Closed-walk bounds for the Γ-matrix Kitaev model on a four-coordinated cubic net, K = (1, 1)

Spins 3/2, each with five anticommuting Hermitian matrices Γ that square to 1, sit on an infinite four-coordinated cubic net. Its 3D cell has twelve sites (A1 to A12), and A9(1,0,1) is A9 shifted by (1,0,1) cells. Each cell's 24 bonds form two symmetry classes:
class 1, K₁ = 1: A1–A2, A1–A7, A2–A4, A3–A10, A3–A12, A4–A7, A5–A6, A5–A8, A6–A9, A8–A9, A10–A11, A11–A12 (making squares)
class 2, K₂ = 1: A1–A3, A1–A9(1,0,1), A2–A5, A2–A12, A3–A9(0,0,1), A4–A6, A4–A10(1,1,0), A5–A12(0,1,0), A6–A10(0,0,−1), A7–A8(1,0,1), A7–A11(1,1,0), A8–A11(0,1,0) (making chains)
A site uses a different Γ for each of its bonds in H = Σ K ΓᵢΓⱼ. Bound the ground-state energy per site, e, without assuming a flux sector.

Bounds are rounded outwards (lower ones down, upper ones up), and any percentage after “over” down. Gaps come from the printed bounds.

Kitaev's mapping turns H into free Majorana fermions with conserved bond signs uᵢⱼ = −uⱼᵢ = ±1. For the best signs, e = −⟨|ε|⟩/2, averaged over the eigenvalues ε of Mᵢⱼ = iKuᵢⱼ. Row sums show |ε| ≤ 4. The moments μₙ = ⟨εⁿ⟩ count closed walks, and odd loops cancel against their reverses. Let w₁, w₂, w₃ be the mean product of iu around these loops, from −1 (π flux) to 1:
w₁: A1–A2–A12–A3, six squares a cell
w₂: A1–A2–A4–A7, three squares a cell
w₃: A1–A3–A12–A2–A4–A7, twelve hexagons a cell
With ΣK² = 4 at A1,
  μ₂ = 4
  μ₄ = 28 + 4w₁ + 2w₂
  μ₆ = 232 + 72w₁ + 36w₂ + 12w₃
  μ₈ = 2098 + 1008w₁ + 504w₂ + 304w₃ + 64v
where −1 ≤ v ≤ 1 averages the 36 further loops a cell that 8 steps can trace.

Cauchy–Schwarz gives e ≥ −√μ₂/2 ≥ −1.0000. An even polynomial that touches t = |ε| from above at 3/2 and 5/2 uses more:
  17775 + 15244t² − 1328t⁴ + 64t⁶ − 30720t = (2t − 3)²(2t − 5)²(79 + 32t + 4t²) ≥ 0.
Averaging gives 30720⟨|ε|⟩ ≤ 56415 − 704w₁ − 352w₂ + 768w₃, which is at most 58239, at w₁ = −1, w₂ = −1 and w₃ = 1. So e ≥ −19413/20480 > −0.9480.

For a trial sector, take u = 1 along each bond as listed, but −1 on A5–A6, A1–A9(1,0,1), A2–A12, A7–A8(1,0,1), A7–A11(1,1,0), A1(0,0,1)–A2(0,0,1), A4(0,0,1)–A7(0,0,1), A6(0,0,1)–A9(0,0,1), A2(0,0,1)–A5(0,0,1) and A3(0,0,1)–A9(0,0,2), repeated by (1,1,0), (1,0,1) and (0,1,1). Then w₁ = −1, w₂ = −1 and w₃ = 1, and this sector has μ₄ = 22 and μ₆ = 136. Hölder's inequality gives e ≤ −√(μ₂³/μ₄)/2 ≤ −0.8528, and polynomials under |ε| of degree 8, 12 and 32 give −0.9121, −0.9272 and −0.9374. An uncertified band sum is −0.9376.

Any even polynomial above |ε| on [0, 4] bounds e from below once every loop is given its worst flux. A linear program picks one of each degree, and Sturm's theorem checks it. An entry keeps the bound of an earlier polynomial, of the same or a lower degree, where that is higher. The last two columns describe the uncertified optimum, and like the gap they use the loop relations.
degree | loop types | e ≥ | with loop relations | relative gap to −0.9374 | touches at t | w₁, w₂, w₃
2 | 0 | −1.0000 | −1.0000 | 6.7% | 2.0 | –
4 | 2 | −0.9780 | −0.9780 | 4.3% | 1.9, 4.0 | −1, −1
6 | 3 | −0.9462 | −0.9462 | 0.94% | 1.2, 2.5 | −1, −1, 1
8 | 7 | −0.9462 | −0.9444 | 0.75% | 1.2, 2.5, 4.0 | −1, −1, 1
10 | 15 | −0.9462 | −0.9399 | 0.27% | 1.0, 2.2, 2.8 | −0.99, −0.99, 1
12 | 45 | −0.9462 | −0.9392 | 0.19% | 0.9, 2.0, 2.7, 4.0 | −1, −1, 1
14 | 177 | −0.9462 | −0.9384 | 0.11% | 0.9, 1.8, 2.6, 3.0 | −1.00, −1.00, 1
The 5646 loop relations at degree 14 are among the linear inequalities that follow when two loops' signs fix that of a third.

The best lower bound is the table's entry for degree 14 with loop relations, from a separate polynomial that isn't printed. So −0.9384 ≤ e ≤ −0.9374. At degree 14 with the loop relations, w₁ ≥ −0.96 would force e ≥ −0.9373, so over 98% of those squares have π flux; and w₂ ≥ −0.95 would force e ≥ −0.9372, so over 97% of those squares have π flux; and w₃ ≤ 0.95 would force e ≥ −0.9372, so over 97% of those hexagons have zero flux.